BC₃²²⁺ as an even chain, lowest π state: a lower bound from the local energy of a combination of Slater functions

An electron moves around these fixed nuclei, with positions (x, y, z) in bohr:
  1: charge 5 at (0, 0, −1.68)
  2: charge 6 at (0, 0, −0.68)
  3: charge 6 at (0, 0, 0.32)
  4: charge 6 at (0, 0, 1.32)
E is the lowest level that is odd in x. In atomic units, without the constant repulsion between the nuclei, H = −∇²/2 + V, where V is the sum over the nuclei of −(charge)/(distance from the nucleus). The lowest such state is χ = x times a positive function, as it has no nodes beyond those that its symmetry forces. Since ∇²χ = 0, ∇²(χf) = χΔf, where Δf = ∇²f + 2∇χ·∇f/χ.
A variational calculation with many Gaussians gives E ≈ −18.08 (computed). The task is to prove a lower bound without a basis set.

Terms that are alike share a coefficient, and are written as sums:
  Σ is over all the nuclei
  Σ_A is over nucleus 1
  Σ_B is over nucleus 2
  Σ_C is over nucleus 3
  Σ_D is over nucleus 4
  Σ_K is over the pair (1, 2), 1.0 apart
  Σ_L is over the pair (2, 3), 1.0 apart
  Σ_M is over the pair (3, 4), 1.0 apart
Inside a sum, a is the electron's distance from the first nucleus and b from the second. So |∇a| = 1 and Δa = 4/a, and c = ∇a·∇b is the cosine of the angle between the directions to the two nuclei. Also r² = x² + y² + z².

For a positive function P, which may have cusps but no kink across a surface, the local energy of φ = χP is
  W = Hφ/φ = V − ΔP/(2P).
For any state ψ of this symmetry, integration by parts gives ⟨ψ|H − W|ψ⟩ = ∫|∇ψ − ψ∇φ/φ|²/2 ≥ 0, so E ≥ inf W (Barta's inequality). If P is a linear combination of fixed functions, W ≥ a given bound is one linear constraint on the coefficients for each point, so the best bound comes from linear programs, and needs no integrals. Only a few constraints are active. Adding a multiple of f to P changes W at the rate ((V − W)f − Δf/2)/P. The sum of these rates, weighted by the active constraints' Lagrange multipliers, is the rate at which the best bound starts to change, so it gives the coefficient's sign. The exception is an f that outgrows P far away, as a negative coefficient would then make P negative. Limits are for ε → 0⁺. Where W diverges, the constraint is that its leading coefficient is not negative, and the rates are those of that coefficient. The rates use the printed coefficients. Multipliers and optimized values are only computed. The multipliers add up to 1, apart from those where W diverges, and negligible ones are left out. “Proved” means that P > 0 and W ≥ the bound were verified for all configurations by interval arithmetic on boxes, with 1/r as a coordinate far away, and with each pole bounded through its coefficient. Proved bounds are rounded down, and the gaps and their percentages come from the bounds and E as printed.

Far away, W tends to −k²/2 if P falls off as exp(−kr), so the bound can only approach E if k ≤ √(−2E) ≈ 6.01. Start with equal orbitals on all the nuclei, P = Σ(exp(−5.5a)). At a nucleus, W has a pole with coefficient 11/P minus the charge. For one nucleus of each kind:
  nucleus 1: P ≈ 1.004, coefficient 5.956
  nucleus 2: P ≈ 1.008, coefficient 4.913
  nucleus 3: P ≈ 1.008, coefficient 4.913
  nucleus 4: P ≈ 1.004, coefficient 4.956
No pole is negative, and E ≥ −24.6 is proved, which leaves a gap of 6.5 to the computed E. W is lowest at (0, 0, −0.2), 0.48 from nucleus 2, which is constraint (1).

Each new term comes from a scan of simple ones, with exponents and constants sized from the variational calculation. Every candidate in turn is added, with all the coefficients roughly optimized, and is set aside if that fails or makes them very large. One of the rest is picked by how close its bound comes to the computed E, with a penalty for a long formula. The other candidates shown are sampled afterwards, favouring those that gain, but leaving out any that beat it or nearly tie. Pairs of the candidates shown are tried too, though some may be skipped. A pair is kept only if it looks clearly better than those tried that include the term picked and have no tiny coefficient. The search also tries dropping a term that it added earlier. These tries are reported only when they are adopted.

Round 1. About 110 candidates are tried for a term βf, including these:
  f = Σ_C(a² exp(−15a)), Δf = Σ_C((10 − 120a + 225a²) exp(−15a)).
  f = Σ_L((a − b)² exp(−2.75a − 2.75b)), Δf = Σ_L((8(a − b)/a − 11(a − b)²/a − 8(a − b)/b − 11(a − b)²/b + 4(1 − c) + 15.125(1 + c)(a − b)²) exp(−2.75a − 2.75b)).
  f = Σ_L(exp(−2.75a − 5.5b)), Δf = Σ_L((−11/a − 22/b + 7.5625(5 + 4c)) exp(−2.75a − 5.5b)).
  f = Σ_C(a exp(−10a)), Δf = Σ_C((4/a − 60 + 100a) exp(−10a)).
With all the coefficients optimized again:
  f | rate at (1) | best β | bound
  Σ_C(a² exp(−15a)) | −0.019 | −62 | −23.2
  Σ_L((a − b)² exp(−2.75a − 2.75b)) | −2.0 | −7.2 | −22.7
  Σ_L(exp(−2.75a − 5.5b)) | 2.6 | 1.0 | −23.3
  Σ_C(a exp(−10a)) | −0.15 | −6.5 | −23.7
Keep Σ_L((a − b)² exp(−2.75a − 2.75b)), so that P = Σ(exp(−5.5a)) + β Σ_L((a − b)² exp(−2.75a − 2.75b)).
With β = −7, E ≥ −22.8 is proved, which leaves a gap of 4.7.
At the optimum, the active constraints are:
  (1) (0, 0, 0.8), 0.48 from nucleus 3: multiplier 0.79
  (2) (0.7, 0, 0.6), 0.75 from nucleus 3: multiplier 0.21

Round 2. About 110 candidates are tried for a term γf, including these:
  f = Σ_K((a + b)² exp(−2.75a − 2.75b)), Δf = Σ_K((8(a + b)/a − 11(a + b)²/a + 8(a + b)/b − 11(a + b)²/b + 4(1 + c) − 22(1 + c)(a + b) + 15.125(1 + c)(a + b)²) exp(−2.75a − 2.75b)). It outgrows P far away, so γ ≥ 0.
  f = Σ_L((a − b) exp(−5.5a)), Δf = Σ_L((4/a − 4/b − 33 + 22b/a + 30.25a − 30.25b + 11c) exp(−5.5a)).
  f = z exp(−10√(0.3 + r²)), Δf = (100r²z/(0.3 + r²) + 10r²z/((0.3 + r²)√(0.3 + r²)) − 70z/√(0.3 + r²)) exp(−10√(0.3 + r²)).
  f = Σ_K((a − b)² exp(−2.75a − 2.75b)), Δf = Σ_K((8(a − b)/a − 11(a − b)²/a − 8(a − b)/b − 11(a − b)²/b + 4(1 − c) + 15.125(1 + c)(a − b)²) exp(−2.75a − 2.75b)).
  f = Σ_C(a² exp(−15a)).
  f = z² exp(−5.5√(1 + r²))/(1 + r²), Δf = (2/(1 + r²) − 49.5z²/((1 + r²)√(1 + r²)) − 18z²/(1 + r²)² + 30.25r²z²/(1 + r²)² + 27.5r²z²/((1 + r²)²√(1 + r²)) + 8r²z²/(1 + r²)³) exp(−5.5√(1 + r²)).
  f = Σ_M((a − b) exp(−5.5a)), Δf = Σ_M((4/a − 4/b − 33 + 22b/a + 30.25a − 30.25b + 11c) exp(−5.5a)).
With all the coefficients optimized again:
  f | rates at (1), (2) | weighted sum | best γ | bound
  Σ_K((a + b)² exp(−2.75a − 2.75b)) | −0.037, −0.066 | −0.043 | no gain (meaning under about 1% of what is left to gain)
  Σ_L((a − b) exp(−5.5a)) | −0.037, −0.028 | −0.035 | no gain
  z exp(−10√(0.3 + r²)) | −0.0045, −0.0057 | −0.0048 | −23 | −22.6
  Σ_K((a − b)² exp(−2.75a − 2.75b)) | −0.0030, −0.0095 | −0.0044 | no gain
  Σ_C(a² exp(−15a)) | −0.029, −0.022 | −0.028 | −49 | −21.9
  z² exp(−5.5√(1 + r²))/(1 + r²) | 0.017, 0.092 | 0.033 | 34 | −22.2
  Σ_M((a − b) exp(−5.5a)) | 7.8, 2.9 | 6.8 | 0.37 | −21.5
Keep Σ_M((a − b) exp(−5.5a)), so that P = Σ(exp(−5.5a)) + β Σ_L((a − b)² exp(−2.75a − 2.75b)) + γ Σ_M((a − b) exp(−5.5a)).
With γ = 0.3 and β = −3, E ≥ −21.5 is proved, which leaves a gap of 3.4.

Round 3. So far k = 5.5. Try other values in P = Σ(exp(−ka)) + β Σ_L((a − b)² exp(−0.5ka − 0.5kb)) + γ Σ_M((a − b) exp(−ka)), optimizing the coefficients for each:
  k = 4.3: −21.1
  k = 4.8: −20.8
  k = 5.2: −21.0
  k = 5.5: −21.5
  k = 5.6: −21.7
  k = 6: −23.1
Keep k = 4.8, so that P = Σ(exp(−4.8a)) + β Σ_L((a − b)² exp(−2.4a − 2.4b)) + γ Σ_M((a − b) exp(−4.8a)).
With γ = 0.27 and β = −2, E ≥ −20.9 is proved, which leaves a gap of 2.8.

Round 4. About 110 candidates are tried for a term δf, including these:
  f = Σ_K((a − b)² exp(−2.4a − 2.4b)), Δf = Σ_K((8(a − b)/a − 9.6(a − b)²/a − 8(a − b)/b − 9.6(a − b)²/b + 4(1 − c) + 11.52(1 + c)(a − b)²) exp(−2.4a − 2.4b)).
  f = Σ_K((a + b)² exp(−2.4a − 2.4b)), Δf = Σ_K((8(a + b)/a − 9.6(a + b)²/a + 8(a + b)/b − 9.6(a + b)²/b + 4(1 + c) − 19.2(1 + c)(a + b) + 11.52(1 + c)(a + b)²) exp(−2.4a − 2.4b)). It outgrows P far away, so δ ≥ 0.
  f = exp(−4.8√(1 + r²)), Δf = (23.04r²/(1 + r²) + 4.8r²/((1 + r²)√(1 + r²)) − 24/√(1 + r²)) exp(−4.8√(1 + r²)).
  f = Σ_M((b² − a²) exp(−10b)), Δf = Σ_M((40a²/b − 80b − 100a² + 40ac + 100b²) exp(−10b)).
  f = z² exp(−4.8√(0.3 + r²))/(0.3 + r²), Δf = (2/(0.3 + r²) − 43.2z²/((0.3 + r²)√(0.3 + r²)) − 18z²/(0.3 + r²)² + 23.04r²z²/(0.3 + r²)² + 24r²z²/((0.3 + r²)²√(0.3 + r²)) + 8r²z²/(0.3 + r²)³) exp(−4.8√(0.3 + r²)).
  f = Σ_B(exp(−4.8a)/(0.5 + a)), Δf = Σ_B((−19.2/(a(0.5 + a)) + 23.04/(0.5 + a) − 4/(a(0.5 + a)²) + 9.6/(0.5 + a)² + 2/(0.5 + a)³) exp(−4.8a)).
  f = Σ_C(exp(−15a)), Δf = Σ_C((225 − 60/a) exp(−15a)).
With all the coefficients optimized again:
  f | best δ | bound
  Σ_K((a − b)² exp(−2.4a − 2.4b)) | −3.8 | −20.54
  Σ_K((a + b)² exp(−2.4a − 2.4b)) | no gain
  exp(−4.8√(1 + r²)) | −2.0 | −20.76
  Σ_M((b² − a²) exp(−10b)) | no gain
  z² exp(−4.8√(0.3 + r²))/(0.3 + r²) | −2.0 | −20.70
  Σ_B(exp(−4.8a)/(0.5 + a)) | −0.21 | −20.77
  Σ_C(exp(−15a)) | no gain
Keep Σ_K((a − b)² exp(−2.4a − 2.4b)), so that P = Σ(exp(−4.8a)) + β Σ_L((a − b)² exp(−2.4a − 2.4b)) + γ Σ_M((a − b) exp(−4.8a)) + δ Σ_K((a − b)² exp(−2.4a − 2.4b)).
With δ = −4, γ = 0.33 and β = −1.7, E ≥ −20.6 is proved, which leaves a gap of 2.5.
At the optimum, the active constraints are:
  (1) (0, 0, 0.82), 0.50 from nuclei 3 and 4: multiplier 0.67
  (2) (0, 0, 0.02), 0.30 from nucleus 3: multiplier 0.23
  (3) (0.55, 0, −0.6), 0.56 from nucleus 2: multiplier 0.1

Round 5. About 110 candidates are tried for a term ηf, including these:
  f = Σ_L(exp(−3.84a − 0.96b)), Δf = Σ_L((−15.36/a − 3.84/b + 0.9216(17 + 8c)) exp(−3.84a − 0.96b)).
  f = Σ_M((b − a) exp(−4.8b)), Δf = Σ_M((−4/a + 4/b − 19.2(b − a)/b + 9.6(c − 1) + 23.04(b − a)) exp(−4.8b)).
  f = Σ_K(exp(−0.96a − 3.84b)), Δf = Σ_K((−3.84/a − 15.36/b + 0.9216(17 + 8c)) exp(−0.96a − 3.84b)).
  f = Σ_M(exp(−3.84a − 0.96b)), Δf = Σ_M((−15.36/a − 3.84/b + 0.9216(17 + 8c)) exp(−3.84a − 0.96b)).
With all the coefficients optimized again:
  f | rates at (1), (2), (3) | weighted sum | best η | bound
  Σ_L(exp(−3.84a − 0.96b)) | −0.14, −0.78, 3.4 | 0.067 | no gain
  Σ_M((b − a) exp(−4.8b)) | 5.2, −0.18, −0.013 | 3.4 | 0.64 | −19.73
  Σ_K(exp(−0.96a − 3.84b)) | −0.026, −1.3, 2.2 | −0.096 | no gain
  Σ_M(exp(−3.84a − 0.96b)) | 3.0, −0.056, −0.35 | 2.0 | 0.66 | −19.80
Some of their pairs, including the one that looked best, as ηf + ζg:
  f | g | best η, ζ | bound
  Σ_M((b − a) exp(−4.8b)) | Σ_M(exp(−3.84a − 0.96b)) | 0.46, 0.18 | −19.69
  Σ_L(exp(−3.84a − 0.96b)) | Σ_K(exp(−0.96a − 3.84b)) | 0.15, −0.28 | −20.52
  Σ_L(exp(−3.84a − 0.96b)) | Σ_M(exp(−3.84a − 0.96b)) | 4.0, 4.6 | −19.47
  Σ_K(exp(−0.96a − 3.84b)) | Σ_M(exp(−3.84a − 0.96b)) | 0.59, 1.1 | −19.70
Keep Σ_L(exp(−3.84a − 0.96b)) and Σ_M(exp(−3.84a − 0.96b)), so that P = Σ(exp(−4.8a)) + β Σ_L((a − b)² exp(−2.4a − 2.4b)) + γ Σ_M((a − b) exp(−4.8a)) + δ Σ_K((a − b)² exp(−2.4a − 2.4b)) + η Σ_L(exp(−3.84a − 0.96b)) + ζ Σ_M(exp(−3.84a − 0.96b)).
With ζ = 5, η = 4, δ = −4, γ = −1.4 and β = −7, E ≥ −19.5 is proved, which leaves a gap of 1.4.
At the optimum, the active constraints are:
  (1) (0.6, 0, 0.1), 0.64 from nucleus 3: multiplier 0.71
  (2) (0.4, 0, −0.9), 0.46 from nucleus 2: multiplier 0.21
  (3) (0, 0, 0.9), 0.42 from nucleus 4: multiplier 0.08

Round 6. About 110 candidates are tried for a term κf, including these:
  f = Σ_A(a exp(−4.8a)), Δf = Σ_A((4/a − 28.8 + 23.04a) exp(−4.8a)). It outgrows P far away, so κ ≥ 0.
  f = Σ_L((b − a) exp(−4.8b)), Δf = Σ_L((−4/a + 4/b − 19.2(b − a)/b + 9.6(c − 1) + 23.04(b − a)) exp(−4.8b)).
  f = Σ_L(exp(−0.96a − 3.84b)), Δf = Σ_L((−3.84/a − 15.36/b + 0.9216(17 + 8c)) exp(−0.96a − 3.84b)).
  f = Σ_K(ab exp(−2.4a − 2.4b)), Δf = Σ_K((4a/b + 4b/a − 4.8a(3 + c) − 4.8b(3 + c) + 2c + 11.52ab(1 + c)) exp(−2.4a − 2.4b)). It outgrows P far away, so κ ≥ 0.
  f = Σ_M((b − a) exp(−4.8b)).
  f = Σ_M(exp(−2.4a − 2.4b)), Δf = Σ_M((−9.6/a − 9.6/b + 11.52(1 + c)) exp(−2.4a − 2.4b)).
  f = Σ_A(exp(−4.8a)), Δf = Σ_A((23.04 − 19.2/a) exp(−4.8a)).
With all the coefficients optimized again:
  f | rates at (1), (2), (3) | weighted sum | best κ | bound
  Σ_A(a exp(−4.8a)) | −0.0069, −0.24, −0.00036 | −0.055 | no gain
  Σ_L((b − a) exp(−4.8b)) | 0.40, −0.043, 0.45 | 0.31 | 2.3 | −18.87
  Σ_L(exp(−0.96a − 3.84b)) | 0.26, −0.14, −0.37 | 0.13 | 3.0 | −19.02
  Σ_K(ab exp(−2.4a − 2.4b)) | −0.021, −0.047, −0.0052 | −0.025 | no gain
  Σ_M((b − a) exp(−4.8b)) | −0.014, −0.0011, 2.2 | 0.17 | 0.58 | −19.42
  Σ_M(exp(−2.4a − 2.4b)) | −0.066, −0.011, 1.6 | 0.079 | 0.94 | −19.44
  Σ_A(exp(−4.8a)) | −0.0046, −0.46, −0.00015 | −0.10 | −0.72 | −19.41
Keep Σ_L((b − a) exp(−4.8b)), so that P = Σ(exp(−4.8a)) + β Σ_L((a − b)² exp(−2.4a − 2.4b)) + γ Σ_M((a − b) exp(−4.8a)) + δ Σ_K((a − b)² exp(−2.4a − 2.4b)) + η Σ_L(exp(−3.84a − 0.96b)) + ζ Σ_M(exp(−3.84a − 0.96b)) + κ Σ_L((b − a) exp(−4.8b)).
With κ = 2, ζ = 4.7, η = 5, δ = −6, γ = −1.1 and β = −2, E ≥ −18.9 is proved, which leaves a gap of 0.82.

Round 7. About 110 candidates are tried for a term νf, including these:
  f = Σ_D(a³ exp(−4.8a)), Δf = Σ_D((18a − 48a² + 23.04a³) exp(−4.8a)). It outgrows P far away, so ν ≥ 0.
  f = Σ_L((a − b) exp(−4.8a)), Δf = Σ_L((4/a − 19.2(a − b)/a − 4/b + 9.6(c − 1) + 23.04(a − b)) exp(−4.8a)).
  f = Σ_K(b exp(−4.8a)), Δf = Σ_K((4/b − 19.2b/a + 23.04b − 9.6c) exp(−4.8a)). It outgrows P far away, so ν ≥ 0.
  f = Σ_B(a exp(−4.8a)), Δf = Σ_B((4/a − 28.8 + 23.04a) exp(−4.8a)). It outgrows P far away, so ν ≥ 0.
  f = Σ_L(exp(−4.8a − 2.4b)), Δf = Σ_L((−19.2/a − 9.6/b + 5.76(5 + 4c)) exp(−4.8a − 2.4b)).
With all the coefficients optimized again:
  f | best ν | bound
  Σ_D(a³ exp(−4.8a)) | no gain
  Σ_L((a − b) exp(−4.8a)) | −0.79 | −18.82
  Σ_K(b exp(−4.8a)) | no gain
  Σ_B(a exp(−4.8a)) | 1.1 | −18.64
  Σ_L(exp(−4.8a − 2.4b)) | −6.0 | −18.61
Keep Σ_L(exp(−4.8a − 2.4b)), so that P = Σ(exp(−4.8a)) + β Σ_L((a − b)² exp(−2.4a − 2.4b)) + γ Σ_M((a − b) exp(−4.8a)) + δ Σ_K((a − b)² exp(−2.4a − 2.4b)) + η Σ_L(exp(−3.84a − 0.96b)) + ζ Σ_M(exp(−3.84a − 0.96b)) + κ Σ_L((b − a) exp(−4.8b)) + ν Σ_L(exp(−4.8a − 2.4b)).
With ν = −6, κ = 3, ζ = 8, η = 6.8, δ = −6, γ = −1.8 and β = −4, E ≥ −18.62 is proved, which leaves a gap of 0.54.

In all, P = Σ(exp(−4.8a)) − 4 Σ_L((a − b)² exp(−2.4a − 2.4b)) − 1.8 Σ_M((a − b) exp(−4.8a)) − 6 Σ_K((a − b)² exp(−2.4a − 2.4b)) + 6.8 Σ_L(exp(−3.84a − 0.96b)) + 8 Σ_M(exp(−3.84a − 0.96b)) + 3 Σ_L((b − a) exp(−4.8b)) − 6 Σ_L(exp(−4.8a − 2.4b))
gives E ≥ −18.62. The gap is 3.0% of the binding energy, −E.